Temple's bound with a proved gap for a nine-site piece of the triangular lattice in the Hubbard model

The sites, with one orbital each, lie on a triangular grid:

 1   2   3   4   5
   6       7
         8   9

The 11 nearest-neighbour bonds are 1–2–3–4–5, 7–8–9, 1–6, 2–6, 3–7, 4–7 and 7–9. The Hamiltonian is H = −t Σ hᵢⱼ + Σ εᵢnᵢ + U Σ nᵢ↑nᵢ↓, where hᵢⱼ = Σσ (c†ᵢσ cⱼσ + h.c.) hops along a bond. Here t = 1 and U = 1, so energies are in units of t. The site energy εᵢ is −2 on site 7, and 0 elsewhere.

With seven electrons and total spin 1/2, this finite lattice model has 6,048 multiplets, with energies E₀ ≤ E₁ ≤ …. We bound E₀ from both sides, using only products of the Hamiltonian with vectors.

Bounds are rounded outwards: lower ones (including Temple's ρ) down, and upper ones (the mean energies) up. Differences and percentages come from the printed numbers.

Temple's inequality says that a state with mean energy m and variance σ² gives E₀ ≥ m − σ²/(ρ − m), provided that m < ρ ≤ E₁. It follows from ⟨(H − E₀)(H − ρ)⟩ ≥ 0. A Ritz value for E₁ is an upper bound, so it can't serve as ρ. But the repulsion is positive, so no level Eⱼ falls as U grows, and at U = 0 all are known. The one-electron levels are −3.6261, −2.1349, −1.2364, −0.2980, 0.3332, 1 (twice), 1.1828 and 1.7793. Listing their occupations from the lowest up, the free doublets begin:

level | occupations | energy
E₀ | 2221 | −14.2928
E₁ | 22201 | −13.6616
E₂ | 2212 | −13.3544
E₃–E₄ | 222001, 2220001 | −12.9948
E₅ | 22200001 | −12.8120
E₆–E₇ | 22111 | −12.7232
E₈ | 2122 | −12.4559

The free E₁ gives ρ = −13.662, but at U = 1 the best trial state has m = −13.038266, which is above it. So start from E₈ ≥ −12.456 and raise U in steps, with the start and the steps planned from the numerical low spectrum up to the final U. Eⱼ ≥ x means that at most j levels lie below x, so finding i of them in a window under x leaves at most j − i below the window, there and at all larger U. Residuals verify each value to 10⁻⁴ (0.1 s in all, without the planning).

U | known | eigenvalues found below that | conclusion
0.15 | E₈ ≥ −12.456 | −12.4855, −12.5088, −12.5942 | E₅ ≥ −12.595
0.25 | E₅ ≥ −12.595 | −12.6464, −12.6582 | E₃ ≥ −12.659
0.45 | E₃ ≥ −12.659 | −12.7207 | E₂ ≥ −12.721
0.65 | E₂ ≥ −12.721 | −12.7478 | E₁ ≥ −12.748

So ρ = −12.748 is valid at U = 1, whereas such a chain from E₅ or E₆ is estimated to end near −12.95 or −12.88. The trial states are Lanczos vectors grown from the free ground doublet, which has Σ⟨nᵢ↑nᵢ↓⟩ = 2×0.107 + 0.139 + 0.121 + 0.181 + 0.137 + 0.408 + 2×0.090 = 1.380, and so m ≈ −14.2928 + 1×1.380. The tridiagonal matrix begins with −12.91, −6.97, −6.02, −3.89, −3.49 on its diagonal and 0.80, 2.12, 3.74, 4.87 beside it. Lehmann's bound is Temple's for the vector of the same Krylov space that makes it highest. Widths are shares of the 0.126 that m gains in all.

Lanczos steps | m ≥ E₀ | σ² | ρ − m | Temple | width | Lehmann | width
0 | −12.9123 | 0.638 | 0.1643 | −16.8 | 3085% | −16.8 | 3085%
1 | −13.017 | 0.0772 | 0.269 | −13.31 | 233% | −13.28 | 209%
2 | −13.030 | 0.0272 | 0.282 | −13.127 | 77% | −13.099 | 55%
3 | −13.033 | 0.0134 | 0.285 | −13.081 | 38% | −13.061 | 22%
4 | −13.036 | 0.00869 | 0.288 | −13.067 | 25% | −13.050 | 11%
6 | −13.03783 | 0.00211 | 0.28983 | −13.0452 | 5.8% | −13.0414 | 2.8%
8 | −13.03819 | 0.000369 | 0.29019 | −13.0395 | 1.0% | −13.03889 | 0.56%
10 | −13.0382567 | 0.0000563 | 0.2902567 | −13.03846 | 0.16% | −13.03837 | 0.090%
12 | −13.038266 | 0.000013 | 0.290266 | −13.038311 | 0.036% | −13.038289 | 0.018%

Taking E₀ ≈ −13.038266, after one step the upper bound is off by 0.021 and Temple's by 0.27. The inequality allows the admixed states to sit at ρ, 0.290 above E₀, while their typical excitation energy σ²/(m − E₀) is 0.0772/0.021 ≈ 3.7. The numerical E₁ ≈ −12.302 in place of ρ would narrow Temple's last bracket by a factor of 2.54. Temple's last bound is −13.038311, and Lehmann's best gives −13.038289 ≤ E₀ ≤ −13.038266. This doublet is nondegenerate, with the next at least 0.290266 higher.